Quantum bond vibrations in the cation of benzocyclobutadiene, C₈H₆⁺

In a Su–Schrieffer–Heeger model without Coulomb terms, 7 π electrons in all, each of spin ½, move on 8 carbon atoms, bonded along 1–2–3–4–5–6–7–8–1, 4–7. The one-electron matrix h has −t on each of the 9 bonds, and each t is the coordinate of its own untruncated oscillator, with the potential (t − 1)²/κ and the quantum ω. In units of an unstrained bond's hopping, κ = 0.6 and ω = 0.05. Enclose the ground energy E, counted from the free oscillators' zero-point energy.

Bounds are rounded outwards (lower ones down, upper ones up), and both terms of a bond's energy are rounded so as to lower it. The tables' gaps come from the printed numbers.

At t = 1, det(x + h) = (x⁴ + 3x³ − 4x − 1)(x⁴ − 3x³ + 4x − 1). The occupied Hückel levels are −2.356, −1.477, −1.095, −0.262, the last singly, which before rounding give −10.119. A Lewis structure that doubles 1–8, 2–3, 4–7, at t = 1.6, gives E ≤ −3·2.6 = −7.8.

At any geometry the electrons' energy is at least −tr|X| − μ, with X = h − μ, and tr|X| ≤ tr(A + XA⁻¹X)/2 for every matrix A > 0. That is quadratic in the t's, so H lies above a set of softened harmonic oscillators. For μ = 0 and a diagonal A, each atom adds −A/2. A bond gains −ct², with c the mean of 1/A on its two atoms, and its ground energy is −c/(1 − κc) + (ω/2)(√(1 − κc) − 1).
A = 2.1, as in McClelland's bound, gives E ≥ −8·1.05 − 9(0.6667 + 0.0039) = −14.4354. Better, take A = 2 on the six atoms with two bonds and 2.4 on the two atoms with three bonds:
four bonds of type 2–2: c = 1/2, 1 − κc = 7/10, energy −0.7143 − 0.0041
four bonds of type 2–3: c = 11/24, 1 − κc = 29/40, energy −0.6322 − 0.0038
one bond of type 3–3: c = 5/12, 1 − κc = 3/4, energy −0.5556 − 0.0034
So E ≥ −(6·2 + 2·2.4)/2 − 4·0.7184 − 4·0.636 − 1·0.559 = −14.3766.

From above, relaxing the bonds to t = 1 + κp, with p the bond order, moves the levels to −3.10, −2.00, −1.52, −0.46, at an elastic cost of 1.797. From the unrounded levels, that determinant gives E ≤ −11.907, and mixing in states with one phonon and one electron–hole pair gives E ≤ −11.922 (10 ms). The tables give upper minus lower bound relative to the upper bound's gain over Hückel, here 1.803. The choice A = |X|, with μ at the Fermi level, makes the inequality exact at one geometry, but here μ lies on the half-filled level, so |X| is singular. The first two rows are worked above, and the last bound is a separate certificate with a full matrix A.
A | E ≥ | gap
a number | −14.4354 | 139%
by number of bonds | −14.3766 | 136%
optimized (70 ms) | −12.157 | 13%

The optimized A leaves frequencies of 0.06, 0.57, 0.59, 0.62, 0.68, 0.72, 0.81, 0.83, 0.87 times ω. Against the determinant it loses 0.250, 67% of that in the potential's minimum and 33% in zero-point energy, while the phonon admixture gains 0.015. Uncertified:
bonds | relaxed t | mean t in the lower bound
1–2 | 1.38 | 1.38
1–8, 2–3 | 1.38 | 1.39
3–4, 7–8 | 1.40 | 1.38
4–5, 6–7 | 1.22 | 1.23
4–7 | 1.24 | 1.24
5–6 | 1.42 | 1.40

one change | range of relaxed t | E ≥, optimized A | E ≤ | gap
ω = 0.03 | as above | −12.125 | −11.916 | 12%
ω = 0.3 | as above | −12.523 | −11.986 | 29%
ω = 0.5 | as above | −12.771 | −12.028 | 39%
ω = 1 | as above | −13.313 | −12.111 | 60%
κ = 0.1 | 1.04 to 1.07 | −10.482 | −10.418 | 21%
κ = 0.2 | 1.08 to 1.14 | −10.817 | −10.718 | 17%
κ = 0.3 | 1.11 to 1.20 | −11.149 | −11.019 | 14%
κ = 1.2 | 1.42 to 1.87 | −14.222 | −13.734 | 13%
κ = 1.5 | 1.52 to 2.10 | −15.272 | −14.643 | 14%